Two-electron density-matrix bounds for AlS₂, (11e, 10o)

The model geometry is linear, with these bond lengths in Å: each Al–S 2.07. H is the Coulomb Hamiltonian of 11 electrons in the 10 natural orbitals of a ²B₂g CASSCF/cc-pVTZ solution, with 17 inner orbitals (6 ag, 1 b₂g, 1 b₃g, 5 b₁u, 2 b₂u, 2 b₃u) kept full. This finite model is defined by its integrals in double precision, and its lower bounds say nothing about the continuum.

Orbitals (D2h labels; main atomic weights; outer means beyond the valence shells):
1 (b₂u): π(Al–S); S 3p 77%, Al 3p 22%
2 (ag): σ(Al–S); S 3p 64%, Al 3s 33%
3 (b₃g): nonbonding π; S 3p 99%
4 (b₁u): σ(Al–S); S 3p 80%, Al 3p 18%
5 (b₃u): π(Al–S); S 3p 73%, Al 3p 26%
6 (b₂g): nonbonding π; S 3p 99%
7 (b₃u): π*(Al–S); Al 3p 72%, S 3p 26%
8 (ag): σ*(Al–S); Al 3s 57%, S 3p 33%
9 (b₂u): π*(Al–S); Al 3p 74%, S 3p 22%
10 (b₁u): partly outer Al pσ

The determinant Φ with occupations |2222210000⟩ and unpaired spins up lies at −1037.0331 hartree. E is H's lowest doublet eigenvalue, in millihartree (mEh) from there, and −E will be called the correlation energy. How closely does each positivity condition bound E, and what does it forbid?

Energy bounds are rounded outwards (lower ones down, upper ones up). The gaps and percentages that follow come from the printed numbers, and are rounded down where marked ≥.

⟨H⟩ is linear in the one- and two-electron density matrices (the moments), so its minimum under conditions that every state obeys is a lower bound, here certified in interval arithmetic. The minimizing moments are called the optimum. With annihilators a, occupations n = a†a and their total N, ⟨B†B⟩ ≥ 0 for any linear combination B of monomials aa (D), a†a† (Q) or a†a (G). For aaa (T1) or a†aa (T2), the three-electron terms cancel in ⟨B†B + BB†⟩ ≥ 0. With S_z = S = 1/2, the sum rules are ⟨X(N↑ − 6)⟩ = ⟨X(N↓ − 5)⟩ = ⟨XS₊⟩ = 0 for X = 1 or a†a. They fix 15 ↑↑, 30 ↑↓ and 10 ↓↓ electron pairs, and 6, 20 and 10 hole pairs. The 1,048 distinct moments fill blocks of these sizes.
operators | Ag | B₁g | B₂g | B₃g | Au | B₁u | B₂u | B₃u
D, Q, ΔS_z = 0 | 18 | 10 | 12 | 12 | 8 | 16 | 12 | 12
D, Q, ΔS_z = ±1 | 4 | 5 | 6 | 6 | 4 | 8 | 6 | 6
G, ΔS_z = 0 | 36 | 20 | 24 | 24 | 16 | 32 | 24 | 24
G, ΔS_z = ±1 | 18 | 10 | 12 | 12 | 8 | 16 | 12 | 12
T1, ΔS_z = ±1/2 | 60 | 54 | 57 | 57 | 54 | 60 | 54 | 54
T1, ΔS_z = ±3/2 | 14 | 18 | 16 | 16 | 18 | 14 | 12 | 12
T2, ΔS_z = ±1/2 | 200 | 162 | 181 | 181 | 162 | 200 | 182 | 182
T2, ΔS_z = ±3/2 | 60 | 54 | 57 | 57 | 54 | 60 | 54 | 54

H couples Φ by V = 93 mEh to a function with occupations |2222111000⟩ that lies Δ = 439 above it, so those two alone reach about Δ/2 − √(V² + Δ²/4) = −19. Full CI (3,460 ²B₂g functions) gives a state Ψ with the leading weights |2222210000⟩ 0.881, |2222111000⟩ 0.028, |2221120100⟩ 0.018, |2212120010⟩ 0.016, |2122111100⟩ 0.0063, |2222012000⟩ 0.0056 and occupations 1.981, 1.973, 1.971, 1.957, 1.903, 1.036, 0.062, 0.057, 0.048, 0.013. Another doublet lies only about 5.4 mEh higher, so an optimum may resemble a mixture of states more than Ψ. Ψ proves E ≤ −95.477 and is numerically exact, so a lower bound's gap to that is its own slack. Among cheaper upper bounds, CISD (92 functions) gives −86.0, CISDT (499 functions) gives −91.9 and CISDTQ (1,477 functions) gives −95.08, with excitations counted by orbital occupations.

In the ladder, Pauli caps each spin orbital at one electron. An eigenvalue is the least value of a condition's mean square over B with coefficients of norm 1, and the last column has those below −10⁻⁵ of the next two conditions, at each optimum.
conditions | E ≥ | gap | gap over −E | seconds | eigenvalues
D | −8022 | 7926.523 | 8302% | 0.7 | Q −4.5, G −25
D+Pauli | −7082 | 6986.523 | 7317% | 0.6 | Q −1.0, G −8.6
DQ | −1269 | 1173.523 | 1229% | 0.6 | G −3.0, T1 −0.49
DG | −133.0 | 37.523 | 39% | 0.8 | Q −0.12, T1 −0.12
DQG | −116.9 | 21.423 | 22% | 0.9 | T1 −0.022, T2 −0.020
DQG+T1 | −107.32 | 11.843 | 12% | 2.0 | T2 −0.0097
DQG+T2 | −97.105 | 1.628 | 1.7% | 13 | T1 −0.0012
DQG+T1+T2 | −97.020 | 1.543 | 1.6% | 16 | –

D alone lets orbital 4 [σ(Al–S)] hold 5.16 electrons, and Pauli closes 12% of the D gap.

The D+Pauli optimum violates Q, for example on orbital 6 [nonbonding π]. For B = a†₆↑a†₆↓, B†B = (1−n₆↑)(1−n₆↓) = 1 − n₆↑ − n₆↓ + n₆↑n₆↓ has the mean 0.003 in Ψ, but −1.000 in that optimum. In all, Q closes 83% of the D+Pauli gap. Imposing this inequality alone gains next to nothing.

The DQ optimum violates G, for example on orbitals 7, 9 [π*(Al–S)]. For B = a†₉↓a₇↓, B†B = n₇↓(1−n₉↓) = n₇↓ − n₇↓n₉↓ has the mean 0.020 in Ψ, but −0.922 in that optimum. In all, G closes 98% of the DQ gap. Imposing this inequality alone gives E ≥ −1244, or 2.2% of the gain from G. All of G on these 2 orbitals gives E ≥ −1219, or 4.3% of that gain.

The DG optimum violates Q, for example on orbitals 1 [π(Al–S)], 3 [nonbonding π], 5 [π(Al–S)] and 6 [nonbonding π]. Take B₁ = a†₃↓a†₆↓ and B₂ = a†₁↓a†₅↓.
rounded mean of | Ψ | DG
B₁†B₁ = (1−n₃↓)(1−n₆↓) = 1 − n₃↓ − n₆↓ + n₃↓n₆↓ | 0.005 | 0.051
B₂†B₂ = (1−n₁↓)(1−n₅↓) = 1 − n₁↓ − n₅↓ + n₁↓n₅↓ | 0.002 | 0.037
B₁†B₂ = a₆↓a₃↓a†₁↓a†₅↓ = a†₁↓a†₅↓a₆↓a₃↓ | −0.001 | −0.160
In the last column the cross term's size exceeds the Cauchy–Schwarz limit √(0.051×0.037) = 0.043. For B = B₁ + B₂, ⟨B†B⟩ = 0.051 + 0.037 − 2×0.160 = −0.232, against 0.005 in Ψ. In all, Q closes 43% of the DG gap. Imposing this 2×2 block alone gives E ≥ −132.5, or 3.1% of the gain from Q. All of Q on these 4 orbitals gives E ≥ −126.7, or 39% of that gain.

The DQG optimum violates T1, for example on orbitals 1 [π(Al–S)], 3 [nonbonding π] and 9 [π*(Al–S)]. For B = a₉↓a₃↓a₁↓ (braces are anticommutators), {B†, B} = n₁↓n₃↓n₉↓ + (1−n₁↓)(1−n₃↓)(1−n₉↓) = 1 − n₁↓ − n₃↓ − n₉↓ + n₁↓n₃↓ + n₁↓n₉↓ + n₃↓n₉↓ has the mean 0.002 in Ψ, but −0.020 in that optimum. In all, T1 closes 45% of the DQG gap. Imposing this inequality alone gives E ≥ −116.7, or 2.1% of the gain from T1. All of T1 on these 3 orbitals gives E ≥ −116.5, or 4.2% of that gain.

The DQG optimum violates T2, for example on orbitals 6 [nonbonding π] and 7, 9 [π*(Al–S)]. For B = a†₉↓a₇↓a₆↓, {B†, B} = n₆↓n₇↓(1−n₉↓) + (1−n₆↓)(1−n₇↓)n₉↓ = n₉↓ + n₆↓n₇↓ − n₆↓n₉↓ − n₇↓n₉↓ has the mean 0.012 in Ψ, but −0.010 in that optimum. In all, T2 closes 92% of the DQG gap. Imposing this inequality alone gains next to nothing. All of T2 on these 3 orbitals gains next to nothing.

The DQG+T1 optimum violates T2, for example on orbitals 1 [π(Al–S)], 3 [nonbonding π], 5 [π(Al–S)], 6 [nonbonding π] and 7, 9 [π*(Al–S)]. Take B₁ = a†₉↓a₆↑a₅↑, B₂ = a†₁↓a₇↑a₆↑ and B₃ = a†₃↓a₇↑a₅↑.
rounded mean of | Ψ | DQG+T1
{B₁†, B₁} = n₅↑n₆↑(1−n₉↓) + (1−n₅↑)(1−n₆↑)n₉↓ = n₉↓ + n₅↑n₆↑ − n₅↑n₉↓ − n₆↑n₉↓ | 0.9385 | 0.9375
{B₂†, B₂} = (1−n₁↓)n₆↑n₇↑ + n₁↓(1−n₆↑)(1−n₇↑) | 0.0024 | 0.0022
{B₃†, B₃} = (1−n₃↓)n₅↑n₇↑ + n₃↓(1−n₅↑)(1−n₇↑) | 0.0024 | 0.0013
{B₁†, B₂} = −[n₆↑ + (1−n₆↑)]a†₁↓a†₅↑a₉↓a₇↑ = −a†₁↓a†₅↑a₉↓a₇↑ | 0.0319 | 0.0488
{B₁†, B₃} = [n₅↑ + (1−n₅↑)]a†₃↓a†₆↑a₉↓a₇↑ = a†₃↓a†₆↑a₉↓a₇↑ | −0.0258 | −0.0333
{B₂†, B₃} = −[n₇↑ + (1−n₇↑)]a†₃↓a†₆↑a₅↑a₁↓ = −a†₃↓a†₆↑a₅↑a₁↓ | −0.0010 | −0.0002
For B = B₁ − 9B₂ + 8B₃, the last column gives ⟨B†B + BB†⟩ = 0.9375 + 81×0.0022 + 64×0.0013 − 18×0.0488 − 16×0.0333 + 144×0.0002 = −0.1835, against 0.4435 in Ψ. In all, T2 closes 87% of the DQG+T1 gap. Imposing this 3×3 block alone gives E ≥ −107.30, or 0.2% of the gain from T2. All of T2 on these 6 orbitals gives E ≥ −106.95, or 3.6% of that gain.

The optima's moments, here and above, are uncertified. In this selection, n with no arrow counts both spins, and S is an orbital's spin.
rounded mean of | Ψ | DQG+T1+T2 | DQG+T1 | DQG | DQ
n₁ | 1.981 | 1.973 | 1.946 | 1.923 | 1.189
n₂ | 1.973 | 1.970 | 1.965 | 1.957 | 1.212
n₃ | 1.971 | 1.935 | 1.826 | 1.733 | 1.089
n₄ | 1.957 | 1.955 | 1.948 | 1.951 | 1.050
n₅ | 1.903 | 1.896 | 1.891 | 1.888 | 1.218
n₆ | 1.036 | 1.083 | 1.206 | 1.321 | 1.079
n₇ | 0.062 | 0.064 | 0.070 | 0.077 | 1.146
n₈ | 0.057 | 0.060 | 0.076 | 0.067 | 1.128
n₉ | 0.048 | 0.050 | 0.056 | 0.061 | 1.150
n₁₀ | 0.013 | 0.014 | 0.017 | 0.022 | 0.739
a†₇↑a†₇↓a₅↓a₅↑ | −0.074 | −0.073 | −0.079 | −0.085 | −0.102
a†₈↑a†₈↓a₄↓a₄↑ | −0.056 | −0.059 | −0.072 | −0.073 | −0.086
a†₈↑a†₈↓a₂↓a₂↑ | −0.051 | −0.051 | −0.048 | −0.048 | 0.168
S₆·S₇ | −0.018 | −0.018 | −0.019 | −0.018 | 0.004
S₃·S₉ | −0.017 | −0.017 | −0.018 | −0.016 | 0.002

So −97.020 ≤ E ≤ −95.477. CISD provably holds at least 86.0/116.9 ≥ 73.5% of the correlation energy by DQG, and 86.0/97.020 ≥ 88.6% by DQG+T1+T2.